Delsarte–Yudin bounds for 10 pure states on ℂP³ with the inverse-cube repulsion 1/r³

N = 10 pure states of a system with 4 levels act as classical particles. Unit vectors x and y have the distance r = √(1 − |⟨x,y⟩|²). The energy E sums 1/r³ over all 45 pairs, and E₀ is its minimum.

Bounds are rounded outwards (lower ones down, upper ones up). Gaps come from the printed bounds.

With t = |⟨x,y⟩|², a pair has f(t) = 1/(1 − t)^(3/2). The zonal polynomials of ℂP³ are P₁ = (4t − 1)/3, P₂ = (15t² − 10t + 1)/6, P₃ = (56t³ − 63t² + 18t − 1)/10, P₄ = (210t⁴ − 336t³ + 168t² − 28t + 1)/15, … By the addition theorem, each structure factor S_k = 1 + (1/5) Σ_pairs P_k(t) is a sum of squares. For h = Σ c_k P_k,
E = 50 c₀ − 5 h(1) + Σ_pairs (f − h) + 5 Σ_(k≥1) c_k S_k,
so E₀ ≥ 50 c₀ − 5 h(1) if h ≤ f and c₁, c₂, … ≥ 0.

Where should h touch f? The uniform moments are ⟨t^j⟩ = 1/4, 1/10, … If S₁ to S_m vanished, a particle's 9 partners would have Σ t^j = 10⟨t^j⟩ − 1 = 3/2, 0, … up to j = m. Rule m, the Gauss or Radau quadrature for these sums, puts w partners at each root t of a polynomial. As f's derivatives are nonnegative, its Hermite interpolant there is an h ≤ f. Each has c_k ≥ 0, and proves E₀ ≥ 5 Σ w f. The last column is the rule's own 1 + Σ w P_(m+1)(t), which no real configuration can make negative. All entries are calculated from the unrounded t and w.
m | polynomial | t (w) | f(t) | lower bound | S_(m+1)
1 | 6t − 1 | 1/6 (9) | 1.315 | 59.15403 | 0.63
At m = 2, the rule has a root outside (0, 1). Rule 1 has S₃ = 1.5, S₄ = 0.76, S₅ = 1.0, S₆ = 1.1, S₇ = 0.90, and nothing negative up to k = 12, so by duality those degrees add nothing.

The tangent at t = 0.167 is, to 6 decimals,
h = 1.315323 + 2.368529(t − 0.167)
= 0.919779 + 2.368529t
= 1.511911 + 1.776397 P₁.
Here f − h = (t − 0.167)² f⁽²⁾(ξ)/2 ≥ 0, h(1) = 3.288308 and E₀ ≥ 59.1540.

The best of 1000 numerical descents has, numerically, 3 kinds of site (6 + 3 + 1). Its pairs lie at t = 0.15929 (×6), 0.16465 (×12), 0.16551 (×6), 0.16682 (×3), 0.16806 (×3), 0.16927 (×6), 0.17251 (×6), 0.17343 (×3), where f = 1.297, 1.310, 1.312, 1.315, 1.318, 1.321, 1.328, 1.331 (at the unrounded t). Its verified energy gives 59.15403 ≤ E₀ ≤ 59.15714. Random positions average 90.00, so the correlation energy (the amount that the upper bound saves) is 30.84. Relative to the correlation energy, the gap is 0.010% at degree 1.

Of the remaining gap of 0.00311, Σ (f − h) supplies 88.5% (all shares are uncertified, and from unrounded values). Here the trial's pairs are assigned to the relaxed optimum's nearest shell in t:
r | partners, relaxed | partners, trial | share of gap
0.913 | 9.00 | 9 | 88.5%
The S_k supply 11.5%. Forbidding P_k at degree 1 adds the last column to the relative gap. A 0 means zero within the solvers' tolerance.
k | c_k | relaxed S_k | trial S_k | share of gap | loss
1 | 1.77 | 0 | 4.0×10⁻⁵ | 11.5% | 46%

No slack term can exceed the gap, so a ground state has every r in [0.896, 0.93] (by interval bounds on the last f − h; the trial's least is 0.909) and S₁ ≤ 0.00311/(5c₁) ≤ 0.00036.